# Decoupling the two spins with squares of Cholesky vectors: 4 electrons in 3 orbitals of formaldonitrone with its H4–C–N–O dihedral at 55°

Formaldonitrone (CH₃NO, SMILES C=[NH+][O-]), turned about its C–N bond so that the dihedral H4–C–N–O is 55° (from 0°). Bond lengths in Å: C–N 1.29; N–O 1.24. We keep 4 electrons in 3 localized RHF/6-31G* orbitals, and freeze the other 20. Filled in the mean field: 1 = π(C–N), 2 = p(O). Empty: 3 = π*(C–N–O). The exchange integrals (pq|pq) listed below are rounded up, to keep the repulsion positive.

H = Σ h_pq E_pq + ½ Σ (pq|rs) (E_pq E_rs − δ_qr E_ps), where E_pq = a†_p↑ a_q↑ + a†_p↓ a_q↓. It is defined by these rounded integrals, in units of 5 millihartree, with h_pq = h_qp and (pq|rs) = (qp|rs) = (rs|pq). Any others are zero.
h11 = −328, h22 = −343, h33 = −268, h12 = −38, h13 = 35, h23 = −9
(11|11) = 101, (11|22) = 66, (11|33) = 95, (22|22) = 125, (22|33) = 82, (33|33) = 98
(12|12) = 6, (13|13) = 27, (23|23) = 21
(11|12) = 3, (11|13) = −9, (11|23) = −15, (22|12) = 8, (22|13) = −12, (22|23) = 27, (33|12) = 3, (33|13) = −8, (33|23) = −6
(12|13) = −12, (12|23) = 2, (13|23) = −2

Proved bounds are rounded outwards, and the gaps between them come from the printed numbers. Means, estimates and other approximate numbers below are rounded one at a time, so a list of them can miss its exact total in the last digit, and one that shows as zero may just be small. The bounds and gains that are used to compare choices come from unrounded coefficients, so a proof with rounded ones can differ from them. Choices that are combined are tuned again together, so their gains do not simply add.

The aim is to bound the lowest energy E of 4 electrons from below. Every level has a state with two electrons of each spin. One spin then has 3 states, against 9 for both together. So the plan is to pay for the repulsion between opposite spins with squares, and to solve what is left for each spin exactly.

## A trial state

H is small enough to diagonalize numerically, so we use the ground state and its energy to choose a short trial state, allowing up to seven configurations and 26 determinants in all. For an upper bound, mix these configurations, where |↑↓2⟩ means a†_1↑ a†_2↓ a†_3↑ a†_3↓ acting on the vacuum, and so on:
φ1 = |220⟩
φ2 = |022⟩
φ3 = |202⟩
φ4 = |↑↓2⟩ − |↓↑2⟩
The determinant |220⟩ has the energy −2·328 − 2·343 + 101 + 125 + 4·66 − 2·6 = −864. By the Slater–Condon rules, the lower triangle of ⟨φi|H + 864|φj⟩ is
φ1: 0
φ2: 27, 151
φ3: 21, 6, 197
φ4: 4, −44, −54, 266
Take ψ = 50 φ1 − 9 φ2 − 6 φ3 − 3 φ4. Then ⟨ψ|H + 864|ψ⟩ = −20055 and ⟨ψ|ψ⟩ = 2635, so E ≤ −864 − 20055/2635 ≤ −871.61.

## The repulsion between the spins

For one spin, let δn1 be the occupation of orbital 1 less its value in φ1, let T12 = a†_1 a_2 + a†_2 a_1, and so on, and let X_pq be δn_p for p = q and T_pq for p < q. Then
H = −358 + H↑ + H↓ + C, with C = Σ (pq|rs) X_pq↑ X_rs↓.
Here H↑ has all the terms that act only on up electrons, along with the mean field of the down electrons in φ1, and likewise H↓. Eliminate δn3, since the δn add up to zero, and factorize C by Cholesky's method, each time taking the largest remaining diagonal element among the T that excite φ1. With the vectors rounded, and their weights lowered to keep the rest positive,
C = 26.7 L1↑ L1↓ + 20.7 L2↑ L2↓ + C′
L1 = T13 − 0.04 δn1 − 0.15 δn2 − 0.44 T12 − 0.07 T23
L2 = T23 − 0.43 δn1 + 1.57 δn2 + 0.06 T12 − 0.01 T13
Exact elimination shows that the matrix of C′ is positive too, so C′ is a sum of more such terms.

## The plain squares

The square (L↑ + L↓)² shows that L↑ L↓ ≥ −½ L↑² − ½ L↓². Using this for every term cancels the repulsion within each spin too, and leaves each spin the one-electron operator
F = −277 − 61 δn1 − 37 δn2 + 13 δn3 − 20.5 T12 + 0.5 T13 + 10.5 T23
Its lowest eigenvalue, rounded down and checked in exact arithmetic, gives Onsager's bound, E ≥ −358 − 2·279.3 = −916.6, which is about 44.99 below the upper bound. In φ1, each T_ia from a filled to an empty orbital has ⟨T_ia²⟩ = 1, so these squares have the mean Σ (ia|ia) = 27 + 21 = 48.

## Squares that nearly vanish

Let A be the anti-Hermitian partner of L, with a†_i a_a − a†_a a_i in place of each such T_ia, and no other terms. Then L + A annihilates φ1. For any w > 0 and any y,
w |L↑ + y A↑ + L↓/4w|² = ½ L↑ L↓ + w |L↑ + y A↑|² + L↓²/16w,
where |B|² = B†B, and the same square with the spins exchanged pays for the other half. The plain square has w = ¼ and y = 0. With y near 1, a larger w lowers φ1 less, but lowers the state that L excites more. Suppose that L has the weight K, and that the state excited by its first T lies Δ above φ1 in F. If nothing else mattered, the best values would be w = √(Δ² + K²)/4K and y = Δ/√(Δ² + K²), and would raise the bound by K + Δ − √(Δ² + K²).

That estimate takes each vector alone, and ignores all other states and terms. The last column is what each really adds to those above it, with every w and y tuned (computed, not proved).

| vector | K | Δ | estimated w | estimated gain | computed gain |
| --- | --- | --- | --- | --- | --- |
| L1 | 26.7 | 74 | 0.7 | 22.03 | 12.48 |
| L2 | 20.7 | 50 | 0.7 | 16.58 | 17.38 |

Treat L1 and L2, and keep the plain squares for the rest. Each spin is then left with the matrix F − Σ K (w |L + y A|² + L²/16w − ½ L²). Rounding can spoil the best w and y, so for a proof we tune them three times, with different safety margins, and keep the best rounded set.
Tuning gives (w, y) = (0.37, 0.56) for L1 and (w, y) = (0.33, 1.13) for L2. With one spin's occupations written in a row, the diagonal elements of its matrix are then about
110: −263.7, 101: −252.9, 011: −218.5
Its lowest eigenvector has a weight of about 0.61 on the mean field, and its lowest eigenvalue is at least −264.38. So E ≥ −358 − 2·264.38 = −886.76.

The lower bound is at most 15.15 below the upper bound. Evaluating each nonnegative part in ψ shows where that slack lies.

| part | slack |
| --- | --- |
| the squares for L1 | 5.17 |
| the squares for L2 | 5.80 |
| the plain squares for the rest of C | 0.89 |
| each spin's matrix, above its lowest eigenvalue | 3.29 |

## Recentring

Each spin can now move away from the mean field without paying for the repulsion between the two spins' displacements. To make it pay, measure each X from a new centre x. Then
C = Σ (pq|rs) [(X↑ − x)_pq (X↓ − x)_rs + x_pq (X↑ + X↓ − x)_rs].
Treat the first term as before, with the same A, and give each spin its own linear term and half of the constant. The best centres are the means of the X in the lowest state, or mixture of states, that results.

In the present eigenvector, the largest means are about 0.39 for δn3, 0.41 for T13 and −0.88 for T23. A numerical search leads to the centres −0.07 for δn1, −0.08 for δn2, 0.15 for δn3, 0.15 for T12, 0.04 for T13 and −0.02 for T23.
Tuning gives (w, y) = (0.44, 0.81) for L1 and (w, y) = (0.38, 0.88) for L2. With one spin's occupations written in a row, the diagonal elements of its matrix are then about
110: −261.3, 101: −243.0, 011: −234.0
Its lowest eigenvector has a weight of about 0.01 on the mean field, and its lowest eigenvalue is at least −261.48. So E ≥ −358 − 2·261.48 = −880.96.

The lower bound is at most 9.35 below the upper bound. Evaluating each nonnegative part in ψ shows where that slack lies.

| part | slack |
| --- | --- |
| the squares for L1 | 1.98 |
| the squares for L2 | 5.14 |
| the plain squares for the rest of C | 0.93 |
| each spin's matrix, above its lowest eigenvalue | 1.31 |
| rounding of the total and of the rows above | −0.01 |

## Result

So −880.96 ≤ E ≤ −871.61 is proved for this Hamiltonian. The window is 9.35 wide (about 47 millihartree), against the 7.61 by which the upper bound lies below the mean-field determinant. Diagonalizing in floating point gives E ≈ −871.71, which isn't part of the proof.

# The same method for 4 electrons in 3 orbitals of formaldonitrone with its H4–C–N–O dihedral at 80°

Formaldonitrone (CH₃NO, SMILES C=[NH+][O-]), turned about its C–N bond so that the dihedral H4–C–N–O is 80° (from 0°). Bond lengths in Å: C–N 1.29; N–O 1.25. We keep 4 electrons in 3 localized RHF/6-31G* orbitals, and freeze the other 20. Filled in the mean field: 1 = π(C–N), 2 = π(N–O). Empty: 3 = π*(C–N–O). The exchange integrals (pq|pq) listed below are rounded up, to keep the repulsion positive.

H = Σ h_pq E_pq + ½ Σ (pq|rs) (E_pq E_rs − δ_qr E_ps), where E_pq = a†_p↑ a_q↑ + a†_p↓ a_q↓. It is defined by these rounded integrals, in units of 10 millihartree, with h_pq = h_qp and (pq|rs) = (qp|rs) = (rs|pq). Any others are zero.
h11 = −159, h22 = −173, h33 = −136, h12 = −19, h13 = 16, h23 = −2
(11|11) = 49, (11|22) = 34, (11|33) = 46, (22|22) = 58, (22|33) = 45, (33|33) = 50
(12|12) = 4, (13|13) = 13, (23|23) = 13
(11|12) = 2, (11|13) = −2, (11|23) = −8, (22|12) = 3, (22|13) = −8, (22|23) = 12, (33|12) = 3, (33|13) = −5, (33|23) = −2
(12|13) = −6, (12|23) = −1, (13|23) = −1

The aim is to bound the lowest energy E of 4 electrons from below. Every level has a state with two electrons of each spin. One spin then has 3 states, against 9 for both together.

## A trial state

H is small enough to diagonalize numerically, so we use the ground state and its energy to choose a short trial state, allowing up to seven configurations and 26 determinants in all. For an upper bound, mix these configurations, where |↑↓2⟩ means a†_1↑ a†_2↓ a†_3↑ a†_3↓ acting on the vacuum, and so on:
φ1 = |220⟩
φ2 = |022⟩
φ3 = |202⟩
φ4 = |↑↓2⟩ − |↓↑2⟩
The determinant |220⟩ has the energy −2·159 − 2·173 + 49 + 58 + 4·34 − 2·4 = −429. By the Slater–Condon rules, the lower triangle of ⟨φi|H + 429|φj⟩ is
φ1: 0
φ2: 13, 73
φ3: 13, 4, 96
φ4: 2, −18, −20, 138
Take ψ = 50 φ1 − 9 φ2 − 7 φ3 − 3 φ4. Then ⟨ψ|H + 429|ψ⟩ = −10849 and ⟨ψ|ψ⟩ = 2648, so E ≤ −429 − 10849/2648 ≤ −433.09.

## The repulsion between the spins

For one spin, let δn1 be the occupation of orbital 1 less its value in φ1, let T12 = a†_1 a_2 + a†_2 a_1, and so on, and let X_pq be δn_p for p = q and T_pq for p < q. Then
H = −175 + H↑ + H↓ + C, with C = Σ (pq|rs) X_pq↑ X_rs↓.
Eliminate δn3, since the δn add up to zero, and factorize C by Cholesky's method, each time taking the largest remaining diagonal element among the T that excite φ1. With the vectors rounded, and their weights lowered to keep the rest positive,
C = 12.9 L1↑ L1↓ + 12.8 L2↑ L2↓ + C′
L1 = T13 + 0.23 δn1 − 0.23 δn2 − 0.46 T12 − 0.08 T23
L2 = T23 − 0.45 δn1 + 1.07 δn2 − 0.11 T12
Exact elimination shows that the matrix of C′ is positive too, so C′ is a sum of more such terms.

## The plain squares

The square (L↑ + L↓)² shows that L↑ L↓ ≥ −½ L↑² − ½ L↓². Using this for every term cancels the repulsion within each spin too, and leaves each spin the one-electron operator
F = −140 − 26 δn1 − 26.5 δn2 + 8 δn3 − 11 T12 + 4 T23
Its lowest eigenvalue, rounded down and checked in exact arithmetic, gives Onsager's bound, E ≥ −175 − 2·140.51 = −456.02, which is about 22.93 below the upper bound. In φ1, each T_ia from a filled to an empty orbital has ⟨T_ia²⟩ = 1, so these squares have the mean Σ (ia|ia) = 13 + 13 = 26.

## Squares that nearly vanish

The last column is what each really adds to those above it, with every w and y tuned (computed, not proved).

| vector | K | Δ | estimated w | estimated gain | computed gain |
| --- | --- | --- | --- | --- | --- |
| L1 | 12.9 | 34 | 0.7 | 10.54 | 6.51 |
| L2 | 12.8 | 34.5 | 0.7 | 10.50 | 10.40 |

Treat L1 and L2, and keep the plain squares for the rest.
Tuning gives (w, y) = (0.38, 0.6) for L1 and (w, y) = (0.4, 1.08) for L2. With one spin's occupations written in a row, the diagonal elements of its matrix are then about
110: −132.1, 101: −124.3, 011: −114.5
Its lowest eigenvector has a weight of about 0.29 on the mean field, and its lowest eigenvalue is at least −132.11. So E ≥ −175 − 2·132.11 = −439.22.

The lower bound is at most 6.13 below the upper bound.

| part | slack |
| --- | --- |
| the squares for L1 | 2.37 |
| the squares for L2 | 2.35 |
| the plain squares for the rest of C | 0.63 |
| each spin's matrix, above its lowest eigenvalue | 0.77 |
| rounding of the total and of the rows above | 0.01 |

## Recentring

Each spin can now move away from the mean field without paying for the repulsion between the two spins' displacements. To make it pay, measure each X from a new centre x.

In the present eigenvector, the largest means are about 0.71 for δn3, 0.65 for T12 and 0.76 for T23. A numerical search leads to the centres −0.07 for δn1, −0.07 for δn2, 0.14 for δn3, 0.14 for T12, 0.07 for T13 and −0.01 for T23.
Tuning gives (w, y) = (0.41, 0.81) for L1 and (w, y) = (0.42, 0.85) for L2. With one spin's occupations written in a row, the diagonal elements of its matrix are then about
110: −131.4, 101: −118.5, 011: −119.7
Its lowest eigenvector has a weight of about 1.00 on the mean field, and its lowest eigenvalue is at least −131.44. So E ≥ −175 − 2·131.44 = −437.88.

The lower bound is at most 4.79 below the upper bound.

| part | slack |
| --- | --- |
| the squares for L1 | 1.30 |
| the squares for L2 | 2.26 |
| the plain squares for the rest of C | 0.66 |
| each spin's matrix, above its lowest eigenvalue | 0.55 |
| rounding of the total and of the rows above | 0.02 |

## Result

So −437.88 ≤ E ≤ −433.09 is proved for this Hamiltonian. The window is 4.79 wide (about 48 millihartree), against the 4.09 by which the upper bound lies below the mean-field determinant. Diagonalizing in floating point gives E ≈ −433.14, which isn't part of the proof.

# The same method for 4 electrons in 3 orbitals of formaldonitrone with its H4–C–N–O dihedral at 88°

Formaldonitrone (CH₃NO, SMILES C=[NH+][O-]), turned about its C–N bond so that the dihedral H4–C–N–O is 88° (from 0°). Bond lengths in Å: C–N 1.29; N–O 1.24. We keep 4 electrons in 3 localized RHF/6-31G* orbitals, and freeze the other 20. Filled in the mean field: 1 = π(C–N), 2 = π(N–O). Empty: 3 = π*(C–N–O). The exchange integrals (pq|pq) listed below are rounded up, to keep the repulsion positive.

H = Σ h_pq E_pq + ½ Σ (pq|rs) (E_pq E_rs − δ_qr E_ps), where E_pq = a†_p↑ a_q↑ + a†_p↓ a_q↓. It is defined by these rounded integrals, in units of 10 millihartree, with h_pq = h_qp and (pq|rs) = (qp|rs) = (rs|pq). Any others are zero.
h11 = −146, h22 = −177, h33 = −137, h12 = −13, h13 = 14, h23 = 2
(11|11) = 47, (11|22) = 33, (11|33) = 43, (22|22) = 57, (22|33) = 48, (33|33) = 51
(12|12) = 4, (13|13) = 12, (23|23) = 13
(11|12) = 2, (11|13) = 3, (11|23) = −7, (22|12) = 1, (22|13) = −11, (22|23) = 8, (33|12) = 3, (33|13) = −6, (33|23) = −2
(12|13) = −4, (12|23) = −5, (13|23) = −1

The aim is to bound the lowest energy E of 4 electrons from below. Every level has a state with two electrons of each spin. One spin then has 3 states, against 9 for both together.

## A trial state

H is small enough to diagonalize numerically, so we use the ground state and its energy to choose a short trial state, allowing up to seven configurations and 26 determinants in all. For an upper bound, mix these configurations, where |↑↓2⟩ means a†_1↑ a†_2↓ a†_3↑ a†_3↓ acting on the vacuum, and so on:
φ1 = |220⟩
φ2 = |022⟩
φ3 = |202⟩
φ4 = |↑↓2⟩ − |↓↑2⟩
φ5 = |↑2↓⟩ − |↓2↑⟩
The determinant |220⟩ has the energy −2·146 − 2·177 + 47 + 57 + 4·33 − 2·4 = −418. By the Slater–Condon rules, the lower triangle of ⟨φi|H + 418|φj⟩ is
φ1: 0
φ2: 12, 64
φ3: 13, 4, 98
φ4: 2, −10, −8, 132
φ5: 0, −18, 10, −18, 76
Take ψ = 50 φ1 − 9 φ2 − 6 φ3 − 2 φ4 − 2 φ5. Then ⟨ψ|H + 418|ψ⟩ = −10128 and ⟨ψ|ψ⟩ = 2633, so E ≤ −418 − 10128/2633 ≤ −421.84.

## The repulsion between the spins

For one spin, let δn1 be the occupation of orbital 1 less its value in φ1, let T12 = a†_1 a_2 + a†_2 a_1, and so on, and let X_pq be δn_p for p = q and T_pq for p < q. Then
H = −170 + H↑ + H↓ + C, with C = Σ (pq|rs) X_pq↑ X_rs↓.
Eliminate δn3, since the δn add up to zero, and factorize C by Cholesky's method, each time taking the largest remaining diagonal element among the T that excite φ1. With the vectors rounded, and their weights lowered to keep the rest positive,
C = 12.9 L1↑ L1↓ + 11.8 L2↑ L2↓ + C′
L1 = T23 − 0.38 δn1 + 0.77 δn2 − 0.38 T12 − 0.08 T13
L2 = T13 + 0.72 δn1 − 0.35 δn2 − 0.37 T12
Exact elimination shows that the matrix of C′ is positive too, so C′ is a sum of more such terms.

## The plain squares

The square (L↑ + L↓)² shows that L↑ L↓ ≥ −½ L↑² − ½ L↓². Using this for every term cancels the repulsion within each spin too, and leaves each spin the one-electron operator
F = −136.5 − 17.5 δn1 − 34 δn2 + 7 δn3 − 8 T12 + 2 T13 + 3 T23
Its lowest eigenvalue, rounded down and checked in exact arithmetic, gives Onsager's bound, E ≥ −170 − 2·136.81 = −443.62, which is about 21.78 below the upper bound. In φ1, each T_ia from a filled to an empty orbital has ⟨T_ia²⟩ = 1, so these squares have the mean Σ (ia|ia) = 12 + 13 = 25.

## Squares that nearly vanish

The last column is what each really adds to those above it, with every w and y tuned (computed, not proved).

| vector | K | Δ | estimated w | estimated gain | computed gain |
| --- | --- | --- | --- | --- | --- |
| L1 | 12.9 | 41 | 0.8 | 10.92 | 8.79 |
| L2 | 11.8 | 24.5 | 0.6 | 9.11 | 7.92 |

Treat L1 and L2, and keep the plain squares for the rest.
Tuning gives (w, y) = (0.47, 0.77) for L1 and (w, y) = (0.35, 0.87) for L2. With one spin's occupations written in a row, the diagonal elements of its matrix are then about
110: −128.3, 101: −110.8, 011: −123.3
Its lowest eigenvector has a weight of about 0.99 on the mean field, and its lowest eigenvalue is at least −128.47. So E ≥ −170 − 2·128.47 = −426.94.

The lower bound is at most 5.10 below the upper bound.

| part | slack |
| --- | --- |
| the squares for L1 | 2.05 |
| the squares for L2 | 1.93 |
| the plain squares for the rest of C | 0.52 |
| each spin's matrix, above its lowest eigenvalue | 0.60 |

## Recentring

Each spin can now move away from the mean field without paying for the repulsion between the two spins' displacements. To make it pay, measure each X from a new centre x.

In the present eigenvector, the largest means are about 0.01 for δn3, −0.13 for T13 and −0.10 for T23. A numerical search leads to the centres −0.1 for δn1, −0.04 for δn2, 0.14 for δn3, 0.12 for T12, 0.04 for T13 and 0.01 for T23.
Tuning gives (w, y) = (0.49, 0.91) for L1 and (w, y) = (0.39, 0.78) for L2. With one spin's occupations written in a row, the diagonal elements of its matrix are then about
110: −128.0, 101: −114.8, 011: −122.1
Its lowest eigenvector has a weight of about 0.64 on the mean field, and its lowest eigenvalue is at least −128.06. So E ≥ −170 − 2·128.06 = −426.12.

The lower bound is at most 4.28 below the upper bound.

| part | slack |
| --- | --- |
| the squares for L1 | 1.60 |
| the squares for L2 | 1.66 |
| the plain squares for the rest of C | 0.55 |
| each spin's matrix, above its lowest eigenvalue | 0.47 |

## Result

So −426.12 ≤ E ≤ −421.84 is proved for this Hamiltonian. The window is 4.28 wide (about 43 millihartree), against the 3.84 by which the upper bound lies below the mean-field determinant. Diagonalizing in floating point gives E ≈ −421.87, which isn't part of the proof.